A local average in the hard-core lattice gas on a two-dimensional net with coordination 4 and 5

The infinite net has sites A, B, C and D in each cell (x,y). The bonds are A–B, A–B(−1,0), A–C, A–D(0,−1), B–C, B–C(1,0), B–D, C–D, C–D(−1,0) and their translates, where a bare letter means cell 0. Each site holds n = 0 or 1 particles. The Boltzmann weight has a factor (1 − nᵢnⱼ) for each bond and (1/2)^nᵢ for each site. Bound ⟨nᵢ⟩ on site A, averaged over the lattice's symmetries, in any periodic Gibbs state.

Bounds are rounded outwards (lower ones down, upper ones up), and the gaps between them come from the printed numbers.

Averaging over lattice symmetries keeps a state Gibbs. In a Gibbs state any finite set of free sites has Boltzmann probabilities given its boundary (the Dobrushin–Lanford–Ruelle equations), but the boundary's distribution is unknown. So any quantity's average lies between its least and greatest conditional mean, and terms that average to zero by symmetry may be added to it first. The tables give these conditional means, with one boundary state for each distinct row of means, and in each ⟨X⟩ is the wanted average. Boundary states that break an exclusion, or leave the free sites no allowed state, cannot occur and are left out.

Let site 0 = A be free, with the boundary 1 = B, 2 = B(−1,0), 3 = C, 4 = D(0,−1). Take X = n₀ and Y = n₄. By symmetry ⟨X⟩ = ⟨Y⟩.
boundary | odds 0:1 | X | Y | X − (X − Y) | X − (1/4)(X − Y)
0000 | 2:1 | 1/3 | 0 | 0 | 1/4
0001 | 1:0 | 0 | 1 | 1.000 | 1/4
0010 | 1:0 | 0 | 0 | 0 | 0
X − (X − Y) is least at 0000 and 0010, so ⟨X⟩ ≥ 0. X − (1/4)(X − Y) is greatest at 0000 and 0001, so ⟨X⟩ ≤ 1/4.

Let sites 0 = A and 1 = C be free, with the boundary 2 = B, 3 = B(−1,0), 4 = D(0,−1), 5 = D, 6 = D(−1,0). Take X = n₀, Y = n₄, V = n₁ and W = (n₂ + n₃)/2. By symmetry ⟨X⟩ = ⟨Y⟩ and ⟨V⟩ = ⟨W⟩.
boundary | odds 00:01:10 | X | Y | V | W | X − (5/23)(X − Y) − (5/19)(V − W) | X − (1/4)(X − Y)
00000 | 2:1:1 | 1/4 | 0 | 1/4 | 0 | 0.130 | 0.188
00001 | 2:0:1 | 1/3 | 0 | 0 | 0 | 0.261 | 1/4
00100 | 2:1:0 | 0 | 1 | 1/3 | 0 | 170/1311 | 1/4
00101 | 1:0:0 | 0 | 1 | 0 | 0 | 0.217 | 1/4
01000 | 1:0:0 | 0 | 0 | 0 | 1/2 | 0.132 | 0
01100 | 1:0:0 | 0 | 1 | 0 | 1/2 | 0.349 | 1/4
11000 | 1:0:0 | 0 | 0 | 0 | 1 | 0.263 | 0
11100 | 1:0:0 | 0 | 1 | 0 | 1 | 0.481 | 1/4
X − (5/23)(X − Y) − (5/19)(V − W) is least at 00100, so ⟨X⟩ ≥ 170/1311. X − (1/4)(X − Y) is greatest at 00001, 00100 and three other rows, so ⟨X⟩ ≤ 1/4.

Using every such identity gives a linear program for the boundary states' probabilities. Each row below adds one set of free sites, which replaces any that it contains. Gaps are relative to |⟨nᵢ⟩|, which is 0.179 at the last row's midpoint.
region added | unknowns | ⟨nᵢ⟩ ≥ | ⟨nᵢ⟩ ≤ | gap | time
each single site | 17 | 0.117 | 0.250 | 74% | 0.01 s
A, C | 12 | 0.130 | 0.231 | 56% | <0.01 s
D(0,−1), A | 23 | 0.130 | 0.209 | 44% | 0.01 s
B(−1,0), A | 49 | 0.158 | 0.188 | 17% | 0.03 s
B(−1,0), D(−1,0), A | 47 | 0.166 | 0.188 | 12% | 0.02 s
B(−1,0), A, C | 77 | 0.166 | 0.188 | 12% | 0.04 s
B(−1,0), D(−1,0), A, C | 32 | 0.166 | 0.188 | 12% | 0.01 s
A, B, C, D, A(1,0) | 83 | 0.1761 | 0.1822 | 3.4% | 0.03 s
A, B, C, D, A(1,0), C(1,0) | 53 | 0.1762 | 0.1822 | 3.4% | 0.02 s
B(−1,0), D(−1,0), A, B, C, D, A(1,0) | 155 | 0.1765 | 0.1810 | 2.5% | 0.08 s

In row 10, the range is [0.0000, 0.2728] from one region and its own symmetries alone, [0.1715, 0.1849] with identities between single sites and [0.1765, 0.1810] with those between pairs. With the weight (1/2)^(nᵢ) changed to w^(nᵢ), row 10 gives [0.1090, 0.1096] at w = 1/5, [0.1450, 0.1468] at w = 1/3, [0.1998, 0.2077] at w = 2/3 and [0.2148, 0.2257] at w = 4/5.